One electron on the bare nuclei of C₃H₁₀Si (SMILES CC(C)[SiH3])

The 14 nuclei of C₃H₁₀Si are fixed by this idealized Z-matrix, in bohr and degrees:
C1
C2 C1 2.9
C3 C2 2.9 C1 109.5
Si4 C2 3.6 C1 113 C3 −127
H5 C1 2.05 C2 111.5 C3 63
H6 C1 2.05 C2 110.5 C3 −57
H7 C1 2.05 C2 111.5 C3 −176
H8 C2 2.05 C1 107.5 H5 180
H9 C3 2.05 C2 111.5 C1 176
H10 C3 2.05 C2 111.5 C1 −63
H11 C3 2.05 C2 110.5 C1 57
H12 Si4 2.8 C2 109.5 C1 −57
H13 Si4 2.8 C2 109.5 C1 63
H14 Si4 2.8 C2 109.5 C1 −177
One nonrelativistic electron in ℝ³ has H = −½Δ − Σ Zᵢ/rᵢ in atomic units. We enclose the deepest levels of this ion, C₃H₁₀Si⁴¹⁺.

Bounds are rounded outwards (lower ones down, upper ones up). Percentages come from the printed numbers.

Near a nucleus Z, the other 13 attract by Φ + U₁ + U₂ + …, where the multipole Uₗ has the angular mean square (Mₗrˡ)²/(2l+1), so M₁ is the field. Its 1s level should be near e = −Z²/2 − Φ. Distances are shown rounded, but all sums use them unrounded.
Si4: Φ = 6/5.43 + 6/3.6 + 6/5.44 + 2×1/5.89 + 2×1/7.25 + 1/5.77 + 1/4.59 + 1/5.78 + 3×1/2.8 ≈ 6.125, so e ≈ −104.125. The fields, 0.46 from C2, 0.20 from C1, 0.20 from C3, 0.13 from H12 and 9 more, combine to M₁ = 0.859; M₂ = 0.151 and M₃ = 0.069.

Cutting space into disjoint balls and their exterior, with Neumann conditions, lowers every level. For a nucleus alone in a ball of radius d, the slopes of hydrogen's regular s and p solutions at Zd give floors, in units of Z²: Si (d = 1) has its first two levels above −0.501×196 and −0.127×196; C (d = 0.7) has no level under −0.522×36; H (d = 0.6) has no level under −2.557. In Si4's ball the others attract by at most Σ Z/(distance − 1) ≈ 6/4.43 + 6/2.6 + 6/4.44 + 2×1/4.89 + 2×1/6.25 + 1/4.77 + 1/3.59 + 1/4.78 + 3×1/1.8, which rounds up to 8.2. The exterior's potential is harmonic, so it is lowest on some ball's surface. For each ball, here are that attraction, the floors under its first two levels, and the floor under the potential on its surface.
ball | others | first | second | surface
C1, C3 | 10.9 | −29.7 | – | −19.5
C2 | 13.5 | −32.3 | – | −22.1
Si4 | 8.2 | −106.4 | −33.1 | −22.2
H8 (the worst H) | 13.1 | −15.7 | – | −14.8
So at most one level lies under ρ = −33.1, set by Si4's second level, and the ground energy is at least −106.4, against −882 for the united atom. The balls tried give no ρ a full hartree above the 1s levels of C, so those aren't enclosed.

With that count, Temple's lower bound lies about σ²/(−33.1 − e) under the energy of a trial function with variance σ². A plain 1s has σ² ≈ M₁²/Z² + 9M₂²/2Z⁴ + 45M₃²/Z⁶. The factor 1 + Σ Uₗ(1/(lZ²) + r/((l+1)Z)), over l ≤ L, cancels those multipoles and gains about 9M₁²/4Z⁴ + 15M₂²/2Z⁶ + 525M₃²/8Z⁸.
Si4: σ² ≈ 0.859²/196 + 0.151²/8537 + 0.069²/167323 ≈ 0.0038, and with every remainder bounded it is at most 0.0038, costing 0.0038/71.0 = 5.4×10⁻⁵. Polarizing gains 4.3×10⁻⁵ + 2.3×10⁻⁸ + 2.1×10⁻¹⁰, and leaves σ² ≤ 3.0×10⁻⁶, 4.4×10⁻⁸, 1.4×10⁻⁸ for L = 1, 2, 3.

Temple's and Ritz's bounds take 0.1 s of interval arithmetic. The table has the level's enclosure without polarization, its widths before rounding as L grows, and the best enclosure.
level | near | L=0 | widths at L=1, 2, 3 | best | width/Φ
1 | Si4 | [−104.125475, −104.125421] | 4×10⁻⁸, 6×10⁻¹⁰, 2×10⁻¹⁰ | [−104.125464541, −104.125464540] | 2×10⁻⁸%

To more digits Si4's e is in [−104.1254214, −104.1254213], so level 1 lies between 4.31×10⁻⁵ and 4.33×10⁻⁵ below it. The balls' −106.4 was 2.2% too low.